Sturmian bounds for Be₂LiH₄¹⁴⁺ as a piece of the body-centred cubic lattice

Nuclei 1–7, of charges 3, 4, 1, 1, 4, 1, 1, are fixed at (0,0,1), (0,2,1), (1,1,0), (1,3,2), (2,0,1), (2,2,1) and (3,1,2), in units of 0.6/√3. An electron in ℝ³, at distances r₁, …, r₇ from them, has H = −½Δ − 3/r₁ − 4/r₂ − 1/r₃ − 1/r₄ − 4/r₅ − 1/r₆ − 1/r₇ in atomic units. We enclose its ground energy E.

Bounds are rounded outwards (lower ones down, upper ones up), and the ratios Mv/v up for E's lower bound and down for its upper one. Gaps and percentages of −E come from the printed bounds.

The point group Cs makes the sites within {2,5} and {4,7} equivalent. The table gives the distances Rᵢⱼ, the potential of the other charges Zⱼ, and ⟨H⟩ (rounded up) in each nucleus's own 1s orbital. Distances, overlaps and matrices are shown rounded, but used unrounded.
site | to 1 | to 2 | to 3 | to 4 | to 5 | to 6 | to 7 | Σ Zⱼ/Rᵢⱼ | 1s energy
1 | 0 | 0.693 | 0.6 | 1.15 | 0.693 | 0.980 | 1.15 | 16.0 | −19.7
2 | 0.693 | 0 | 0.6 | 0.6 | 0.980 | 0.693 | 1.15 | 14.1 | −21.8
3 | 0.6 | 0.6 | 0 | 0.980 | 0.6 | 0.6 | 0.980 | 22.0 | −12.3
4 | 1.15 | 0.6 | 0.980 | 0 | 1.15 | 0.6 | 0.980 | 16.5 | −11.0
6 | 0.980 | 0.693 | 0.6 | 0.6 | 0.693 | 0 | 0.6 | 19.6 | −11.9
Site 2 gives E ≤ −21.8, and merging all 15 units of charge gives E ≥ −112.5.

In the inner product of −½Δ + k²/2, k/rᵢ = Σₙ Pᵢₙ/n, where Pᵢₙ projects on the n² Sturmians of shell n about site i (hydrogen orbitals, all with exponent k). So H ≥ −k²/2 exactly when K = Σ ZᵢPᵢₙ/n is at most k (Birman–Schwinger). Past shell N, replacing 1/n by 1/(N+1) raises K and gives a lower bound on E, while replacing it by 0 gives an upper bound. As Σₙ Pᵢₙ = 1, either leaves a finite matrix.

For N = 1, K ≤ 7.5 + ½Σ ZᵢPᵢ₁, and that sum's nonzero eigenvalues are those of Mᵢⱼ = S(Rᵢⱼ)Zⱼ, with the overlap S(R) = (1+kR)e^(−kR). For a positive v, the top one lies between the least and greatest (Mv)ᵢ/vᵢ (Collatz–Wielandt). At k = 9.6, S(0.6) = 0.021, S(0.693) = 0.0099, S(0.980) = 0.00086 and the rest are under 0.0005. Here are M, with its columns summed over equivalent sites, and a v:
M | 1 | 2,5 | 3 | 4,7 | 6 | v | Mv/v
1 | 3 | 0.079 | 0.021 | <0.001 | 0.001 | 1 | 3.102
2 | 0.030 | 4.003 | 0.021 | 0.021 | 0.010 | 1 | 4.086
3 | 0.064 | 0.170 | 1 | 0.002 | 0.021 | 1 | 1.258
4 | 0.001 | 0.086 | 0.001 | 1.001 | 0.021 | 1 | 1.110
6 | 0.003 | 0.079 | 0.021 | 0.043 | 1 | 1 | 1.146
So K ≤ 7.5 + 4.086/2 ≤ 9.6, and E ≥ −46.08.
For the upper bound, K ≥ Σ ZᵢPᵢ₁. At k = 4.8, S(0.6) = 0.218, S(0.693) = 0.156, S(0.980) = 0.052 and S(1.15) = 0.026. Here are M, with its columns summed over equivalent sites, and a v:
M | 1 | 2,5 | 3 | 4,7 | 6 | v | Mv/v
1 | 3 | 1.244 | 0.218 | 0.052 | 0.052 | 9 | 4.874
2 | 0.467 | 4.207 | 0.218 | 0.244 | 0.156 | 12 | 4.809
3 | 0.653 | 1.742 | 1 | 0.103 | 0.218 | 7 | 5.027
4 | 0.079 | 0.976 | 0.052 | 1.052 | 0.218 | 3 | 5.676
6 | 0.155 | 1.244 | 0.218 | 0.436 | 1 | 5 | 4.831
So K reaches 4.809 ≥ 4.8, and E ≤ −11.52.

More shells, with k tuned, give these bounds in interval arithmetic. Only functions invariant under Cs are needed, as the ground state is positive.
N | functions | tail 15/(N+1) | lower | upper | gap/(−E) | time
1 | 5 | 15/2 | −45.2 | −11.6 | 139% | 20 ms
2 | 22 | 5 | −30.1 | −16.6 | 56% | 20 ms
3 | 58 | 15/4 | −25.8 | −21.0 | 20% | 20 ms
4 | 120 | 3 | −24.8 | −23.0 | 7.5% | 30 ms
6 | 350 | 15/7 | −24.34 | −23.88 | 1.9% | 90 ms
8 | 768 | 5/3 | −24.24 | −24.03 | 0.87% | 0.4 s
11 | 1870 | 5/4 | −24.194 | −24.105 | 0.37% | 3.1 s
From N = 6 to 11 the gap falls like N^−2.7. The upper bound passes site 2's −21.8 by N = 4. An uncertified Ritz calculation in 382 Gaussians gives −24.159.

A cut only misprices the weight beyond it. Here, uncertified, are the N = 11 trial state's weights ⟨Pᵢₙ⟩ in percent, the Gaussians' ⟨1/rᵢ⟩ = −∂E/∂Zᵢ, and the same derivative of the N = 2 lower bound.
site | n=1 | 2 | 3 | 4 | 5 | 6 | n>6 | ⟨1/rᵢ⟩ | at N=2
1 | 16.5 | 28.9 | 31.5 | 14.1 | 3.7 | 1.9 | 3.4 | 2.05 | 2.61
2 | 27.8 | 22.3 | 21.7 | 15.7 | 6.0 | 2.1 | 4.4 | 2.33 | 4.70
3 | 13.8 | 39.1 | 32.8 | 7.3 | 2.8 | 1.2 | 3.0 | 2.08 | 2.58
4 | 1.3 | 9.4 | 25.8 | 29.9 | 17.7 | 7.3 | 8.6 | 1.23 | 2.43
6 | 5.0 | 22.4 | 38.2 | 23.0 | 4.8 | 2.1 | 4.5 | 1.61 | 2.46
So ⟨−½Δ⟩ ≈ −24.16 + 3×2.05 + 8×2.33 + 2.08 + 2×1.23 + 1.61 ≈ 6.8. Cutting only some sites from 8 shells to 2 drops the lower bound from −24.24 to −25.98 for {2,5} (7.2% of −E), −25.04 for {4,7} (3.3%), −24.77 for {1} (2.2%), −24.45 for {6} (0.87%) and −24.35 for {3} (0.46%).

Multiplying every length by t, at N = 8, with the nuclear repulsion U ≥ 117.4/t:
t | E | gap/(−E) | E + U at least
0.25 | [−59.109, −59.059] | 0.085% | 410
0.5 | [−39.193, −39.108] | 0.22% | 195
0.75 | [−29.74, −29.60] | 0.47% | 126
1 | [−24.24, −24.03] | 0.87% | 93.1
1.25 | [−20.73, −20.38] | 1.7% | 73.1
1.5 | [−18.38, −17.82] | 3.1% | 59.8
2 | [−15.9, −14.5] | 9.7% | 42.8
E rises with t (Lieb–Simon), so each row's lower bound holds out to the next, starting from −112.5 at t = 0. That keeps E + U above Be³⁺'s −8 for all t ≤ 2.